Testing second-order perturbation theory for a three-term power-law potential in three dimensions

(a) A particle in three dimensions has H = −∇² + V with V = r²/2 − r/5 − 4/r (ħ²/2m = 1). E₀ is its lowest energy. Let C be the energy through second order in P = r²/2 − r/5. First order is too high and the second-order term is negative, which suggests E₀ ≥ C. Prove or refute this.
(b) A particle in three dimensions has H = −∇² + V with V = r²/2 − r/5 − 12/r (ħ²/2m = 1). E₀ is its lowest energy with angular momentum ℓ = 2. The rest is as in (a).
(c) A particle in three dimensions has H = −∇² + V with V = r²/2 − r/5 − 16/r (ħ²/2m = 1). E₀ is its lowest energy with angular momentum ℓ = 3. The rest is as in (a).

Bounds are rounded outwards (lower ones down, upper ones up), and in the proof C is rounded towards E₀. Gaps and percentages come from the rounded numbers as printed.

(a) The ground state has no node, so work among radial states. Here ∇²ψ = ψ″ + 2ψ′/r, with weight r².

Without P the state is φ = e^(−2r), at energy −4. Averaging over the normalized φ², ⟨rⁿ⁺¹⟩/⟨rⁿ⟩ = (n + 3)/4, so ⟨r⟩ = 3/4, ⟨r²⟩ = 3/4, ⟨r³⟩ = 15/16, ⟨r⁴⟩ = 45/32 and ⟨r⁵⟩ = 315/128. Then the first order is ⟨r²/2 − r/5⟩ = 3/8 − 3/20 = 9/40. The correction gφ solves −∇²g + 4g′ = −r²/2 + r/5 + 9/40, and matching powers gives g = −r³/24 − 3r²/80. The second order is
  ⟨g(P − 9/40)⟩ = ⟨−r⁵/48 − r⁴/96 + 27r³/1600 + 27r²/3200⟩ = −105/2048 − 15/1024 + 81/5120 + 81/12800 = −2241/51200
so C = −4 + 9/40 − 2241/51200 < −3.8187.

Let E₁ be the next level in this sector. The Coulomb potential V₀ = −6/r has levels eₙ = −9/(n + 1)². Since
  r(V − V₀ − 19/9) = r³/2 − r²/5 − 19r/9 + 2 = (r − 4/3)²(r/2 + 9/8) + r²/120 ≥ 0
min–max gives E₁ ≥ −9/4 + 19/9 = −5/36 > −1/3. If E₁ ≥ ρ, then (H − E₀)(H − ρ) ≥ 0, so a state of mean energy η < ρ and variance σ² gives Temple's bounds η − σ²/(ρ − η) ≤ E₀ ≤ η.

For ψ = φ = e^(−2r), (H + 4)ψ = (r²/2 − r/5)φ. Averaging over the normalized φ², ⟨rⁿ⁺¹⟩/⟨rⁿ⟩ = (n + 3)/4, so ⟨r⟩ = 3/4, ⟨r²⟩ = 3/4, ⟨r³⟩ = 15/16 and ⟨r⁴⟩ = 45/32. Then
  (ψ, (H + 4)ψ) = ⟨r²/2 − r/5⟩ = 3/8 − 3/20 = 9/40
  ‖(H + 4)ψ‖² = ⟨r⁴/4 − r³/5 + r²/25⟩ = 45/128 − 3/16 + 3/100 = 621/3200
so η = −4 + 9/40 = −151/40 and σ² = 621/3200 − (9/40)² = 459/3200. Thus E₀ ≥ −151/40 − (459/3200)/(−1/3 + 151/40) > −3.8167. That exceeds C, so the claim is true here.

So −3.8167 ≤ E₀ ≤ −3.7750, a gap of 0.93% of the kinetic energy (4.47). Numerically (uncertified) E₀ ≈ −3.80445. On the same scale the lower bound misses it by 0.27%, and the upper by 0.66%. C ≈ −3.81877 lies below the numerical E₀ by 0.32% of that scale.

(b) Writing ψ = r²Yf(r), with Y a spherical harmonic, makes f a radial function in 7 dimensions, with ∇²f = f″ + 6f′/r and weight r⁶.

Without P the state is φ = e^(−2r), at energy −4. Averaging over the normalized φ², ⟨rⁿ⁺¹⟩/⟨rⁿ⟩ = (n + 7)/4, so ⟨r⟩ = 7/4, ⟨r²⟩ = 7/2, ⟨r³⟩ = 63/8, ⟨r⁴⟩ = 315/16 and ⟨r⁵⟩ = 3465/64. Then the first order is ⟨r²/2 − r/5⟩ = 7/4 − 7/20 = 7/5. The correction gφ solves −∇²g + 4g′ = −r²/2 + r/5 + 7/5, and matching powers gives g = −r³/24 − r²/10. The second order is
  ⟨g(P − 7/5)⟩ = ⟨−r⁵/48 − r⁴/24 + 47r³/600 + 7r²/50⟩ = −1155/1024 − 105/128 + 987/1600 + 49/100 = −21539/25600
so C = −4 + 7/5 − 21539/25600 < −3.441.

For real W(r), integrating ‖f′ + Wf‖² by parts gives H = A†A + U, with A = d/dr + W and U = V + div W − W², where div W = W′ + 6W/r (it is enough to treat f that vanish near r = 0). As A†A ≥ 0, E₀ ≥ inf U, and a number lies under U if the difference can be written with no negative term. With W = a, U = r²/2 − r/5 − a² + (6a − 12)/r, and inf U is largest near a = 2.31. For W = 7/3,
  div W = 14/r and W² = 49/9
  U = r²/2 − r/5 − 49/9 + 2/r
  r(U + 10/3) = r³/2 − r²/5 − 19r/9 + 2 = (r − 4/3)²(r/2 + 9/8) + r²/120 ≥ 0
so E₀ ≥ −10/3 > −3.334. That exceeds C, so the claim is true here.

Upper bound. The mean energy of any trial state is at least E₀. The state f = e^(−ar) has ⟨rⁿ⁺¹⟩/⟨rⁿ⟩ = (n + 7)/(2a), and kinetic energy a². So ⟨H⟩ = a² + 7/a² − 7/(10a) − 4a, which has a minimum near a = 2.43, and a = 5/2 gives E₀ ≤ 25/4 + 28/25 − 7/25 − 10 = −291/100 = −2.91.

A more flexible state does better. Take f = (1 + 3r)φ with φ = e^(−3r), so that f′/φ = −9r. Averaging over the normalized φ², ⟨rⁿ⁺¹⟩/⟨rⁿ⟩ = (n + 7)/6, so ⟨1/r⟩ = 1, ⟨r⟩ = 7/6, ⟨r²⟩ = 14/9, ⟨r³⟩ = 7/3 and ⟨r⁴⟩ = 35/9. Then
  norm = ⟨9r² + 6r + 1⟩ = 14 + 7 + 1 = 22
  kinetic = ⟨81r²⟩ = 126
  potential = ⟨9r⁴/2 + 6r³/5 − 7r²/10 − 541r/5 − 72 − 12/r⟩ = 35/2 + 14/5 − 49/45 − 3787/30 − 72 − 12 = −8596/45
and E₀ ≤ (126 − 8596/45)/22 = −133/45 < −2.955.

So −3.334 ≤ E₀ ≤ −2.955, a gap of 6.6% of the kinetic energy (5.78). Numerically (uncertified) E₀ ≈ −2.9640. On the same scale the lower bound misses it by 6.4%, and the upper bounds −2.910 and −2.955 by 0.93% and 0.16%. C ≈ −3.4414 lies below the numerical E₀ by 8.3% of that scale.

(c) Writing ψ = r³Yf(r), with Y a spherical harmonic, makes f a radial function in 9 dimensions, with ∇²f = f″ + 8f′/r and weight r⁸.

Without P the state is φ = e^(−2r), at energy −4. Averaging over the normalized φ², ⟨rⁿ⁺¹⟩/⟨rⁿ⟩ = (n + 9)/4, so ⟨r⟩ = 9/4, ⟨r²⟩ = 45/8, ⟨r³⟩ = 495/32, ⟨r⁴⟩ = 1485/32 and ⟨r⁵⟩ = 19305/128. Then the first order is ⟨r²/2 − r/5⟩ = 45/16 − 9/20 = 189/80. The correction gφ solves −∇²g + 4g′ = −r²/2 + r/5 + 189/80, and matching powers gives g = −r³/24 − 21r²/160. The second order is
  ⟨g(P − 189/80)⟩ = ⟨−r⁵/48 − 11r⁴/192 + 399r³/3200 + 3969r²/12800⟩ = −6435/2048 − 5445/2048 + 39501/20480 + 35721/20480 = −21789/10240
so C = −4 + 189/80 − 21789/10240 < −3.765.

For real W(r), integrating ‖f′ + Wf‖² by parts gives H = A†A + U, with A = d/dr + W and U = V + div W − W², where div W = W′ + 8W/r (it is enough to treat f that vanish near r = 0). With W = a, U = r²/2 − r/5 − a² + (8a − 16)/r, and inf U is largest near a = 2.47. For W = 5/2,
  div W = 20/r and W² = 25/4
  U = r²/2 − r/5 − 25/4 + 4/r
  r(U + 14/5) = r³/2 − r²/5 − 69r/20 + 4 = (r − 8/5)²(r/2 + 2/5) + (r − 69/40)² + 3/8000 ≥ 0
so E₀ ≥ −14/5 = −2.8. That exceeds C, so the claim is true here.

Upper bound. Take f = φ = r e^(−13r/4), so that f′/φ = 1/r − 13/4. Averaging over the normalized φ², ⟨rⁿ⁺¹⟩/⟨rⁿ⟩ = 2(n + 11)/13, so ⟨1/r²⟩ = 169/360, ⟨1/r⟩ = 13/20, ⟨r⟩ = 22/13 and ⟨r²⟩ = 528/169. Then
  kinetic = ⟨169/16 − 13/(2r) + 1/r²⟩ = 169/16 − 169/40 + 169/360 = 4901/720
  potential = ⟨r²/2 − r/5 − 16/r⟩ = 264/169 − 22/65 − 52/5 = −7754/845
and E₀ ≤ 4901/720 − 7754/845 < −2.369.

So −2.800 ≤ E₀ ≤ −2.369, a gap of 6.6% of the kinetic energy (6.54). Numerically (uncertified) E₀ ≈ −2.3858. On the same scale the lower bound misses it by 6.3%, and the upper by 0.26%. C ≈ −3.7653 lies below the numerical E₀ by 21% of that scale.